Moment hierarchy for the transverse-field Ising ferromagnet on the triangle-decorated tungsten carbide net, J = (−1, −1), h = 3.5

Spins 1/2 with Pauli matrices X, Y, Z sit on the infinite tungsten carbide net with an extra site joined to both ends of every bond. Its 3D cell has eight sites (A1, A2, B1 to B6), and A2(−1,0,0) is A2 shifted by (−1,0,0) cells. Each cell's 18 bonds form two symmetry classes:
class 1, J₁ = −1: A1–A2, A1–A2(−1,0,0), A1–A2(0,1,0), A1–A2(0,0,1), A1–A2(−1,0,1), A1–A2(0,1,1) (original bonds, making a connected net)
class 2, J₂ = −1: A1–B1, A1–B2, A1–B3, A1–B4, A1–B5(0,1,1), A1–B6(−1,0,0), A2–B1, A2–B2(0,0,−1), A2–B3(1,0,−1), A2–B4(0,−1,0), A2–B5, A2–B6 (making a connected net)
H = Σ J ZᵢZⱼ − h Σ Xᵢ counts each bond once, with h = 3.5. Bound the ground-state energy per site, e.

Bounds and proved ranges are rounded outwards (lower ends down, upper ends up). Gaps and percentages come from the printed numbers.

Let z₁, z₂ be the means of ⟨ZZ⟩ over each class and x(A), x(B) those of ⟨X⟩ over each letter's sites. Then e = −0.75 z₁ − 1.5 z₂ − 0.875 x(A) − 2.625 x(B). Squares give a first bound. Products are symmetrized, so that anticommuting strings cancel, and a string outside H is bounded by ±1.
Call A1 site 0 and A2, A2(−1,0,0), A2(0,1,0), A2(0,0,1), A2(−1,0,1), A2(0,1,1), B1, B2, B3, B4, B6(−1,0,0), B5(0,1,1) sites 1 to 12, with T₁ = Z₀Z₁+Z₀Z₂+Z₀Z₃+Z₀Z₄+Z₀Z₅+Z₀Z₆, T₂ = Z₀Z₇+Z₀Z₈+Z₀Z₉+Z₀Z₁₀+Z₀Z₁₁+Z₀Z₁₂ and T₃ = X₀. For V = −1.47 + 0.18 T₁ + T₃,
  0 ≤ V² = 2.1609 − 0.5292 T₁ − 2.94 T₃ + 0.0324 T₁² + 0.36 T₁T₃ + T₃².
On average T₁ = 6z₁, T₃ = x(A), T₁² ≤ 36, T₁T₃ = 0 and T₃² = 1, so −3.1752 z₁ − 2.94 x(A) ≥ −4.3273.
Call B1 site 0 and A1, A2 sites 1 to 2, with T₁ = Z₀Z₁+Z₀Z₂ and T₂ = X₀. For V = −1.13 + 0.29 T₁ + T₂,
  0 ≤ V² = 1.2769 − 0.6554 T₁ − 2.26 T₂ + 0.0841 T₁² + 0.58 T₁T₂ + T₂².
On average T₁ = 2z₂, T₂ = x(B), T₁² = 2 + 2z₁, T₁T₂ = 0 and T₂² = 1, so 0.1682 z₁ − 1.3108 z₂ − 2.26 x(B) ≥ −2.4451.
Multiplying by 0.2968 and 1.144 and adding gives e ≥ −4.08154 + R, with the remainder R = −0.00003 z₁ − 0.00045 z₂ − 0.00241 x(A) − 0.03956 x(B) (rounded away from zero). Since z₁ ≤ 1, z₂ ≤ 1, x(A) ≤ 1 and x(B) ≤ 1, R ≥ −0.04245. So e ≥ −4.1240.

Any state bounds e from above. These repeat a unit along the given cell vectors, perhaps with commuting or disjoint gates on top, so that interval arithmetic can evaluate them on the infinite lattice.
optimized unit | repeated by | e ≤
eight unentangled spins | (1,0,0) (0,1,0) (0,0,1) | −3.9433
eight spins with 18 commuting gates exp(−iθSᶻSᶻ), one a bond, in local axes | (1,0,0) (0,1,0) (0,0,1) | −3.9518
one 16-site cluster | (1,1,−1) (1,0,0) (0,1,1) | −3.9488
one 16-site cluster joined by three 4-site gates | (1,0,0) (0,1,0) (0,0,2) | −3.9515

The matrix ⟨P†Q⟩ over any list of operators is positive semidefinite in every state. A ground state averaged over symmetries keeps its energy, so entries can be equated under translations and 24 point operations, and many vanish or coincide by spin symmetries and time reversal. Optimizing over the remaining entries, or moments, is a semidefinite program, whose dual certificate is verified in interval arithmetic. Lists are centred on A1 and B1, with 1 included, and reach is the sum of an operator's sites' distances from the centre, in bonds. For example, with A1, A2, B1, A2(−1,0,0) as sites 0 to 3, the matrix's real part includes
P \ Q | Z₀ | Z₁ | Z₂ | Z₃ | iY₀
Z₀ | 1 | z₁ | z₂ | z₁ | x(A)
Z₁ | z₁ | 1 | z₂ | ⟨Z₁Z₃⟩ | 0
Z₂ | z₂ | z₂ | 1 | ⟨Z₂Z₃⟩ | 0
Z₃ | z₁ | ⟨Z₁Z₃⟩ | ⟨Z₂Z₃⟩ | 1 | 0
iY₀ | x(A) | 0 | 0 | 0 | 1

rung | operators added (how many at each centre) | moments | e ≥ | relative gap to −3.9518 | uncertified z₁, z₂, x(A), x(B) | seconds
1 | X, Y, Z to reach 1 (39+9); H's own bond strings to reach 1 (12+2) | 49 | −3.9956 | 1.1% | 0.79, 0.43, 0.48, 0.89 | <0.1
2 | X, Y, Z to reach 2 (189+69); H's own bond strings to reach 3 (78+23) | 561 | −3.9771 | 0.64% | 0.81, 0.44, 0.44, 0.89 | 0.5
3 | other Pauli strings on bonds to reach 2 (144+24) | 1311 | −3.9576 | 0.15% | 0.82, 0.43, 0.43, 0.89 | 2
4 | H's own bond strings to reach 6 (378+189) | 3003 | −3.9573 | 0.14% | 0.82, 0.43, 0.43, 0.89 | 20

Starting from rung 3's −3.9576, each group of operators is either dropped or extended by one shell:
operators | e ≥ if dropped | next reach (how many) | moments | e ≥ if extended
X, Y, Z | −3.9684 | not run | – | –
H's own bond strings | −3.9579 | 4 (108+37) | 1504 | −3.9576
other Pauli strings on bonds | −3.9771 | not run | – | –
Dropping other Pauli strings on bonds costs most, 0.0195 or 336% of that rung's gap.

Rung 4 raises the −4.1240 worked out above to −3.9573, with a separate certificate that isn't printed. So −3.9573 ≤ e ≤ −3.9518, which is 0.0085 to 0.0140 below the unentangled state's −3.9433. Quantum Monte Carlo on 1728 sites at temperature 1/10 gives an uncertified −3.9532 ± 0.0011. Minimizing and maximizing a mean under rung 3 and e ≤ −3.9518 bounds it too.
symmetry-averaged mean | rung 4, uncertified | best trial state | proved range
z₁ | 0.816 | 0.828 | 0.745 to 0.876
z₂ | 0.426 | 0.428 | 0.369 to 0.482
x(A) | 0.426 | 0.409 | not run
x(B) | 0.889 | 0.888 | 0.857 to 0.917
ZZ on A1–B6 (2 steps) | 0.411 | not run | 0.348 to 0.471
ZZ on A1–B1(0,0,1) (2 steps) | 0.411 | not run | 0.347 to 0.472
ZZ on A1–B3(0,1,0) (3 steps) | 0.411 | not run | 0.343 to 0.473
ZZ on A1–A2(1,1,0) (3 steps) | 0.817 | not run | not run

At other values of h, rung 3 and a state with commuting gates, its repeating unit and angles chosen afresh for each row, give these bounds, beside the rung's uncertified means:
h | e ≥ | e ≤ | relative gap | z₁ | z₂ | x(A) | x(B) | ZZ on A1–B6
0.5 | −2.2989 | −2.2988 | 0.0044% | 1.00 | 0.97 | 0.04 | 0.24 | 0.97
1.5 | −2.6517 | −2.6514 | 0.011% | 0.98 | 0.79 | 0.14 | 0.60 | 0.79
2.5 | −3.2356 | −3.2339 | 0.053% | 0.92 | 0.59 | 0.27 | 0.79 | 0.58
4.5 | −4.7725 | −4.7608 | 0.25% | 0.65 | 0.30 | 0.59 | 0.94 | 0.27
5.5 | −5.6601 | −5.6424 | 0.31% | 0.42 | 0.19 | 0.77 | 0.97 | 0.14
7.5 | −7.5856 | −7.5780 | 0.10% | 0.11 | 0.08 | 0.96 | 0.99 | 0.02